Searching for the best lower bound from a fixed number of operators: two O–O σ bonds and one lone pair of trioxidane with its O2–O3 bond stretched to 1.90 Å

Trioxidane (H₂O₃, SMILES OOO, with its heavy atoms numbered from the left), with its O2–O3 bond stretched from 1.39 to 1.90 Å. Bond lengths in Å: O1–O2 1.39. We keep 6 electrons in 5 atom-centred combinations of RHF/6-31G orbitals, and freeze the other 20. They are 1 = sp(O1→O2), 2 = sp(O2→O1), 3 = p(O2), 4 = p(O2→O3), 5 = p(O3→O2).

Let a_p and b_p remove an up and a down electron from orbital p, and E_pq = a_p†a_q + b_p†b_q. Then H = Σ h_pq E_pq + ½ Σ (pq|rs) (E_pq E_rs − δ_qr E_ps) is defined by these rounded integrals, with h_pq = h_qp and (pq|rs) = (qp|rs) = (rs|pq). Any others are set to zero. That can drop small repulsion integrals, apart from their mean field, which we add to h. With that and the rounding, this H is only a model of the active space. Energies are in millihartree.
h11 = −2687, h22 = −3830, h33 = −3547, h44 = −3573, h55 = −2087, h12 = −396, h13 = −6, h14 = −30, h15 = −8, h23 = −8, h24 = −84, h25 = −11, h34 = 2, h35 = 2, h45 = −88
(11|11) = 939, (11|22) = 492, (11|33) = 396, (11|44) = 402, (11|55) = 227, (22|22) = 960, (22|33) = 780, (22|44) = 774, (22|55) = 296, (33|33) = 818, (33|44) = 732, (33|55) = 294, (44|44) = 823, (44|55) = 337, (55|55) = 784
(12|12) = 11, (13|13) = 2, (14|14) = 2, (15|15) = 2, (23|23) = 59, (24|24) = 59, (34|34) = 45, (45|45) = 7
(11|12) = 6, (11|14) = −5, (11|15) = −7, (11|24) = 6, (11|25) = 5, (11|45) = −13, (22|12) = 7, (22|13) = 2, (22|14) = 5, (22|23) = 3, (22|24) = 9, (22|25) = 4, (22|34) = −2, (22|35) = −2, (22|45) = −15, (33|12) = −4, (33|13) = 2, (33|14) = 6, (33|23) = 3, (33|25) = 3, (33|34) = −2, (33|35) = −2, (33|45) = −11, (44|12) = −5, (44|13) = 2, (44|14) = 8, (44|23) = 2, (44|24) = 12, (44|25) = 3, (44|45) = −8, (55|14) = 6, (55|24) = 8, (55|45) = −3
(12|24) = 3, (13|23) = 2, (15|24) = 2, (23|34) = 7, (24|25) = −2, (24|45) = 2

E₀ is the lowest energy of this finite-basis H for 6 electrons with total spin 0. ⟨H⟩ is linear in the moments γ_pq = ⟨E_pq⟩ and Γ(pq|rs) = ⟨E_pq E_rs⟩ − δ_qr γ_ps, the spin-free one- and two-electron reduced density matrices (RDMs). As H is real, we can take the state to be real, with γ_pq = γ_qp and Γ(pq|rs) = Γ(rs|pq) = Γ(qp|sr). Minimizing ⟨H⟩ over all values of the moments that meet a chosen set of necessary conditions is a semidefinite program, and gives a lower bound (the variational 2-RDM method, or bootstrap).

Our operators are the excitations E_pq, the triplet excitations M_pq = √6 b_p†a_q, the singlet pairs S_pq = b_q a_p + b_p a_q, the triplet pairs T_pq = √6 a_q a_p, the hole pairs S† and T†, and c_p = √2 a_p and c†. The square roots only clear fractions. Averaging a state over all directions of its spin leaves γ and Γ unchanged, so we always do so, for trial states too. Then γ and Γ determine the averages of our operators' products. Normal ordering gives
⟨E_pq†E_rs⟩ = δ_pr γ_qs + Γ(qp|rs)
⟨S_pq†S_rs⟩ = Γ(pr|qs) + Γ(ps|qr)
For holes, add 2δ_pq w_rs + 2δ_rs w_pq − δ_ps w_rq − δ_rq w_ps to each Γ(pq|rs), where w = δ − γ.

The N-representability conditions that we impose are:
- Sum rules, two for the number of electrons and one for the total spin: Σ γ_pp = 6, Σ_r Γ(pq|rr) = 5γ_pq and Σ_r Γ(pr|rq) = −γ_pq.
- Box bounds: 0 ≤ γ_pp ≤ 2, 0 ≤ Γ(pp|qq) ≤ 4, and any other γ is within ±1 and Γ within ±2.
- ⟨A†A⟩ ≥ 0 for each single operator A above.
- The square O†O has ⟨O†O⟩ ≥ 0 for every real combination O of the operators in a chosen basis, so that their moment matrix ⟨A†B⟩ is positive semidefinite. It has a block for each type of operator, and the constant 1 counts as type E. Complete blocks give the P (S, T), Q (S†, T†) and G (E, M) conditions.

This H is small enough to diagonalize, so we do that first. To make a trial state, we take the main kets of the exact lowest state, and optimize and round their amplitudes. This trial state, which we don't normalize, gives an upper bound. In its kets, pq creates the singlet pair a_p†b_q† + a_q†b_p†, and pp creates a_p†b_p†.
ψ = 100|12 33 45⟩ + 74|22 33 45⟩ + 73|11 33 45⟩ + 49|12 33 44⟩ + 44|11 33 44⟩ + 44|12 33 55⟩ + 40|22 33 55⟩ + 32|22 33 44⟩ + 28|11 33 55⟩ − 9|15 33 44⟩ − 8|15 22 33⟩ + 6|15 24 33⟩ − 6|25 33 44⟩ + 5|11 25 33⟩ − 3|11 22 45⟩ + 3|14 33 55⟩ + 3|24 33 55⟩ − 2|14 22 33⟩ − |12 44 55⟩
Its energy is U ≈ −12398.300, and its correlation energy, counted from the determinant of its most occupied natural orbitals, is 119. The orbitals hold 1.00, 1.00, 2.00, 1.02 and 0.98 electrons. By the gap we mean U minus the lower bound, and by a gain or loss a rise or fall of the lower bound. We also solve with complete blocks beforehand, and use that bound and E₀ to judge our progress and decide when to stop.

We start with these operators in the basis:
Complete blocks: M
The bound is then −12683.2.

We may add 6 operators, and want the smallest gap. We first choose them greedily. At each step we look for single operators or small groups that would rule out the current minimizer, and shortlist them, mainly by cheap estimates that use ψ. We try each candidate by solving again, and keep the one that raises the bound most per operator. Those that we show or work through are picked afterwards: the winner, and a sample that favours large gains and violations. Choices are made before rounding, and ties or very near ties are broken arbitrarily. Gains, losses and computed bounds follow from the rounded gaps, so a very small gain or loss shows as zero. Moments, matrix entries, weights and other diagnostics are each rounded from unrounded values, so they can disagree in the last digits, or show as zero when small. Numbers are computed in floating point unless they are called proved. Proved bounds are rounded outwards, and the windows between them come from the printed numbers, as do percentages. By the minimizer we mean the optimal moments, taken near their analytic centre if they aren't unique.

The dual solution is a certificate: it writes ⟨H⟩ as the bound plus nonnegative terms, such as weighted squares. A term's slack is its value in ψ, so the slacks add up to the gap and show where the bound, or ψ, falls short. In a tight certificate, an operator's square can therefore have a large weight only if the operator nearly annihilates ψ. A certificate's split into squares isn't unique, so squares that we quote in different places can come from different splits. If a square averages to −v at the minimizer, forcing it up to zero should raise the bound by about kv²/2, where k is its stiffness. A new operator often gains more than that, since it allows other squares too. One extra solve gives the stiffness of every square: 1/k = gᵀ(∇²Φ)⁻¹g, where g is the gradient of that average with respect to the independent moments, and Φ = −μ Σ log det is the interior-point solver's barrier, summed over the blocks and scalar inequalities, at the central path's point with μ = gap/200.

Step 1. The gap is 284.9. We try 22 candidates, and show 9.
Terms with most slack, taking at most one from each block: the square of S11† with weight 83 has 62; the square of S55† with weight 90 has 38; the square of M41 + 0.61 M25 + 0.43 M15 − 0.32 M42 + … with weight 53 has 31.
(a) The minimizer has Γ(11|44) = 1.72 (1.04 in ψ), γ11 = 1, γ44 = 1.15, Γ(11|11) = 0 and Γ(44|44) = 0.41. For O = E11 − 0.9 E44,
⟨O†O⟩ = [γ11 + Γ(11|11)] + 0.81[γ44 + Γ(44|44)] − 1.8Γ(11|44) = 1.00 + 1.26 − 3.10 = −0.84, against 0.49 in ψ.
Adding E11 and E44 would give the enlarged matrix the lowest eigenvalue −0.46, whose eigenvector's square has stiffness 530, which suggests a gain of 56. They gain 49.4.
(b) The minimizer has Γ(22|55) = 1.71 (1.01 in ψ), γ22 = 1.13, γ55 = 1, Γ(22|22) = 0.37 and Γ(55|55) = 0. For O = E55 − 0.9 E22,
⟨O†O⟩ = [γ55 + Γ(55|55)] + 0.81[γ22 + Γ(22|22)] − 1.8Γ(22|55) = 1.00 + 1.22 − 3.08 = −0.86, against 0.45 in ψ.
Adding E22 and E55 would give eigenvalue −0.47 and stiffness 790, so we expect 87. They gain 63.2.
(c) The minimizer has Γ(11|12) = 0.35 (0.48 in ψ; coefficient 12 in ⟨H⟩, counting every term with this moment), γ12 = 0.80, Γ(11|22) = 0.97 and Γ(12|21) = 0.57. For O = S11† + 0.5 S12†,
⟨O†O⟩ = [4 − 4γ11 + 2Γ(11|11)] + 0.25[2 − γ11 − γ22 + Γ(11|22) + Γ(12|21)] + [2Γ(11|12) − 2γ12] = 0.00 + 0.35 − 0.90 = −0.55, against 0.093 in ψ.
Adding S11† and S12† would give eigenvalue −0.43 and stiffness 1400, so we expect 129. They gain 70.5.
Gains from other candidates: E11, E22 and E55 → 63.4; S11 and S12 → 24.8; S11† and S22† → 49.3; S44† and S55† → 32.9; T14† and T15† → 18.6; T14†, T15† and T25† → 29.4.
We keep S11† and S12†. The operator S12† + S11† puts an electron into the bonding combination of sp(O2→O1) and sp(O1→O2), φ2 + φ1 (where φ_p is orbital p), which already holds 1.96 electrons. So its square averages to only 0.076 in ψ, against 1.3 for S12† alone. The new certificate has S12† in the square of S11† + 0.51 S12†, with weight 183, and its cross terms with S12† supply −373 of the coefficient −792 of γ12 in ⟨H⟩.

Step 2. The gap is 214.4. We try 22 candidates, and show 9.
Slack in each block or other part of the certificate, leaving out any that rounds to zero: box bounds 4, single operators 79, M 115, S† 16.
(a) The minimizer has Γ(55|55) = 0 (0.17 in ψ) and Γ(15|15) = −0.09 (0.00 in ψ; coefficient 2 in ⟨H⟩). For A = S55†, B = S11† and C = S12†,
⟨A†A⟩ = 4 − 4γ55 + 2Γ(55|55) = 0
⟨A†B⟩ = 2Γ(15|15) = −0.19, ⟨B†B⟩ = 4 − 4γ11 + 2Γ(11|11) = 0.31
⟨A†C⟩ = 2Γ(15|25) = −0.05, ⟨B†C⟩ = −2γ12 + 2Γ(11|12) = −0.61, ⟨C†C⟩ = 2 − γ11 − γ22 + Γ(11|22) + Γ(12|21) = 1.21
So O = A + 0.9B + 0.4C has ⟨O†O⟩ = −0.38, against 0.53 in ψ.
Adding S55† would give eigenvalue −0.19 and stiffness 100, so we expect 1.8. It gains 2.0.
(b) The minimizer has Γ(22|55) = 1.74 (1.01 in ψ), γ22 = 1.10, γ55 = 1, Γ(22|22) = 0.52 and Γ(55|55) = 0. For O = E55 − 0.8 E22,
⟨O†O⟩ = [γ55 + Γ(55|55)] + 0.64[γ22 + Γ(22|22)] − 1.6Γ(22|55) = 1.00 + 1.04 − 2.78 = −0.74, against 0.42 in ψ.
Adding E22 and E55 would give eigenvalue −0.46 and stiffness 1100, so we expect 116. They gain 74.7.
(c) The minimizer has Γ(45|55) = 0.29 (0.37 in ψ; coefficient −6 in ⟨H⟩), γ44 = 1.17, γ45 = 0.74, Γ(44|55) = 1.06 and Γ(45|54) = 0.54. For O = S55† + 0.5 S45†,
⟨O†O⟩ = [4 − 4γ55 + 2Γ(55|55)] + 0.25[2 − γ44 − γ55 + Γ(44|55) + Γ(45|54)] + [2Γ(45|55) − 2γ45] = 0.00 + 0.36 − 0.90 = −0.54, against 0.005 in ψ.
Adding S45† and S55† would give eigenvalue −0.47 and stiffness 350, so we expect 39. They gain 56.7, and separately they gain 0.5 and 2.0.
Gains from other candidates: E22, E33 and E55 → 94.1; S22† and S33† → 13.1; S22†, S33† and S44† → 19.0; S33† → 7.2; S44† → 2.4; T15† and T24† → 18.0.
We keep E22 and E55. To see why E55 and E22 go together, note that E55|12 33 45⟩ = E22|12 33 45⟩. So this ket of ψ is annihilated by E55 − E22. Its square averages to 0.51 in ψ, against 1.2 for E55 alone. The new certificate has E22 in the square of E55 − 0.76 E22, with weight 148.

Step 3. The gap is 139.7. We try 41 candidates, and show 8.
Terms with most slack: the square of E55 − 0.76 E22 with weight 148 has 61; the square of M43 + 0.99 M53 − 0.37 M34 + 0.14 M35 + … with weight 18 has 24.
(a) The minimizer has Γ(33|33) = 1.48 (2.00 in ψ), Γ(55|55) = 0.00 (0.17 in ψ), γ33 = 1.74 (2.00 in ψ), γ55 = 1.00, Γ(33|45) = 1.53, Γ(33|55) = 1.87, Γ(45|54) = 0.58 and Γ(45|55) = 0.34. For O = E55 − 0.7 E33 + 0.4 E45,
⟨O†O⟩ = [γ55 + Γ(55|55)] + 0.49[γ33 + Γ(33|33)] + 0.16[γ55 + Γ(45|54)] − 1.4Γ(33|55) + 0.8Γ(45|55) − 0.56Γ(33|45) = 1.00 + 1.58 + 0.25 − 2.62 + 0.27 − 0.86 = −0.38, against 0.075 in ψ.
Adding E33 and E45 would give eigenvalue −0.34 and stiffness 710, so we expect 41. They gain 54.1, and separately they gain 19.4 and 8.8.
(b) The minimizer has Γ(11|11) = 0.22 (0.36 in ψ), Γ(12|21) = 0.36 (0.62 in ψ; coefficient 11 in ⟨H⟩), Γ(11|12) = 0.52 (0.48 in ψ; coefficient 12 in ⟨H⟩) and Γ(11|22) = 0.79. For O = S11 − 0.7 S12,
⟨O†O⟩ = 2Γ(11|11) + 0.49[Γ(11|22) + Γ(12|21)] − 2.8Γ(11|12) = 0.44 + 0.56 − 1.46 = −0.46, against 0.010 in ψ.
Adding S11 and S12 would give eigenvalue −0.31 and stiffness 500, so we expect 24. They gain 16.8.
(c) The minimizer has Γ(33|33) = 1.48 (2.00 in ψ). For A = S33†, B = S11† and C = S12†,
⟨A†A⟩ = 4 − 4γ33 + 2Γ(33|33) = 0
⟨A†B⟩ = 2Γ(13|13) = −0.17, ⟨B†B⟩ = 4 − 4γ11 + 2Γ(11|11) = 0.40
⟨A†C⟩ = 2Γ(13|23) = −0.01, ⟨B†C⟩ = −2γ12 + 2Γ(11|12) = −0.64, ⟨C†C⟩ = 2 − γ11 − γ22 + Γ(11|22) + Γ(12|21) = 1.02
So O = A + 0.9B + 0.5C has ⟨O†O⟩ = −0.31, against 0.038 in ψ.
Adding S33† would give eigenvalue −0.15 and stiffness 570, so we expect 6.4. It gains 6.4.
Gains from other candidates: E21 → 5.8; E33 → 19.4; S22† → 2.3; S45† and S55† → 45.1; S55† → 1.7.
We keep E33 and E45. Note that E55|12 33 45⟩ = 0.5 E33|12 33 45⟩. So this ket of ψ is annihilated by E55 − 0.5 E33. Its square averages to 0.19 in ψ, against 1.2 for E55 alone. The new certificate has E33 in the square of E55 − 0.46 E22 − 0.36 E33 + 0.26 E45, with weight 231.

With 6 operators added, the bound is −12483.9 and the gap is 85.6.

Later choices can make earlier ones redundant, so we next try swaps. We take out each of the added operators in turn, try up to 20 likely others in its place, and list the best of them. For up to seven rounds we make the best swap, unless it gains very little. After the first round, a table may show only the best swap and a random sample of the others.

Swap 1. The gap is 85.6.
Slack by part: single operators 11, E 28, M 41, S† 6.
take out | gap without it | put in | gap then
E22 | 190.8 | E11 | 146.5
E33 | 130.9 | 1 | 79.8
E45 | 120.3 | E21 | 109.4
E55 | 214.4 | S33† | 207.2
S11† | 160.1 | 1 | 140.3
S12† | 160.1 | S22† | 111.8
Without E33, the minimizer has Γ(55|55) = 0.00 (0.17 in ψ), γ45 = 0.81, γ55 = 1.001, Γ(45|54) = 0.65 and Γ(45|55) = 0.39. For O = E55 + 0.3 E45 − 1.2,
⟨O†O⟩ = [γ55 + Γ(55|55)] + 0.09[γ55 + Γ(45|54)] + 1.44 + 0.6Γ(45|55) − 2.4γ55 − 0.72γ45 = 1.001 + 0.149 + 1.440 + 0.234 − 2.402 − 0.583 = −0.161, against 0.060 in ψ.
We swap E33 for the constant.

Swap 2. The gap is 79.8.
take out | gap without it | put in | gap then
1 | 130.9 | E33 | 85.6
E22 | 180.1 | E11 | 78.0
E45 | 120.9 | E54 | 102.7
S11† | 156.4 | E54 | 109.3
S12† | 156.4 | S22† | 105.0
Without E22, the minimizer has Γ(11|55) = 0.34 (0.95 in ψ), γ11 = 1.02, γ55 = 1.09, Γ(11|11) = 0.25 and Γ(55|55) = 0.18. For O = E55 + 0.9 E11 − 1.6,
⟨O†O⟩ = [γ55 + Γ(55|55)] + 0.81[γ11 + Γ(11|11)] + 2.56 + 1.8Γ(11|55) − 3.2γ55 − 2.88γ11 = 1.27 + 1.03 + 2.56 + 0.61 − 3.49 − 2.94 = −0.96, against 0.52 in ψ.
We swap E22 for E11.

Swap 3. The gap is 78.0.
Terms with most slack: the square of E55 + 0.28 E11 + 0.26 E45 − 1.52 with weight 380 has 32; the square of M41 − 0.68 M42 + 0.65 M52 − 0.43 M51 + … with weight 32 has 9.
take out | gap without it | put in | gap then
1 | 214.4 | E22 | 125.4
E11 | 180.1 | E22 | 79.8
E45 | 131.8 | E54 | 105.4
E55 | 214.4 | E44 | 191.6
S11† | 151.5 | E21 | 91.5
S12† | 151.5 | E21 | 91.5
These swaps would gain very little, if anything, so we stop.

A greedy search favours the blocks that it has already opened. So for each block that lacks more than 5 operators at the start, we also try filling it first, and using the others only once it stops gaining. In both stages we undo any last steps that gain little per operator. These are the operators picked, with the gap after each:
Block E first: E22 and E55 → 221.7; E33 and E45 → 160.1; E44 and E54 → 110.5.
Block S first: S11 and S12 → 260.1; S45 and S55 → 241.7; S33 → 237.4.
Block S† first: S11† and S12† → 214.4; S45† and S55† → 157.7; S33† and S44† → 142.4.
Block T first: we find no operator or small group in it that is worth adding.
Block T† first: T15† and T24† → 260.0; T25† → 253.2; S11† and S12† → 192.6; S33† → 185.0.
We also try a beam search, with a tighter shortlist. It extends each basis by only its most promising candidates, and keeps the best four such bases of each size, counting those with equal gaps as one. It picks these, with the gap after each: E22 and E55 → 221.7; the constant → 204.1; E45 → 156.4; E11 → 125.8; E21 → 72.4.

We can also work downwards, by completing blocks and then repeatedly dropping the new operators that the certificate needs least, until few enough are left:
blocks completed | new operators | gap with them all | left after pruning | gap
E | 26 | 18.28 | 1, E11, E21, E45, E54, E55 | 55.9
all | 86 | 4.11 | 1, E11, E21, E45, E54, E55 | 55.9
We also try completing block S, block S†, block T or block T†, but even that doesn't beat the greedy choice, so we don't prune them.

The best choice that we kept is the constant, E11, E21, E45, E54 and E55, with a gap of 55.9 against the greedy 85.6. It has 2 operators in common with the greedy choice.

Completing every block, which gives all of P, Q and G, would leave a gap of 4.11. Adding the T1 and T2 conditions as well, ⟨O†O + OO†⟩ ≥ 0 for every cubic O, would leave 0.584.

The sum-of-squares certificate for the conditions that we chose, rounded to rational numbers and verified in exact arithmetic, proves E₀ ≥ −12454.2. These are some of its main squares:
weight | operator | slack
472 | E55 + 0.25 E11 + 0.24 E45 − 1.34 + … | 3
318 | E11 + 0.49 E21 − 0.05 E45 − 1.44 + … | 22
94 | M21 − 0.37 M22 + 0.3 M11 + 0.08 M41 + … | 3
41 | M41 − 0.89 M42 + 0.14 M24 − 0.12 M55 + … | 6
30 | M52 − 0.75 M51 − 0.27 M54 + 0.12 M55 + … | 4
16 | M25 + 0.87 M15 + 0.29 M45 − 0.17 M14 + … | 2
The operator M21 − M22 takes an electron from the antibonding combination of sp(O1→O2) and sp(O2→O1), φ1 − φ2, which holds only 0.04 electrons. So its square averages to only 0.13 in ψ, against 1.1 for M21 alone.

With the trial state, we have proved −12454.2 ≤ E₀ ≤ −12398.2, a window of 56.0, or 47% of ψ's correlation energy. Our earlier diagonalization gave E₀ ≈ −12398.8, so the lower bound is off by 55.4 and the upper by 0.6.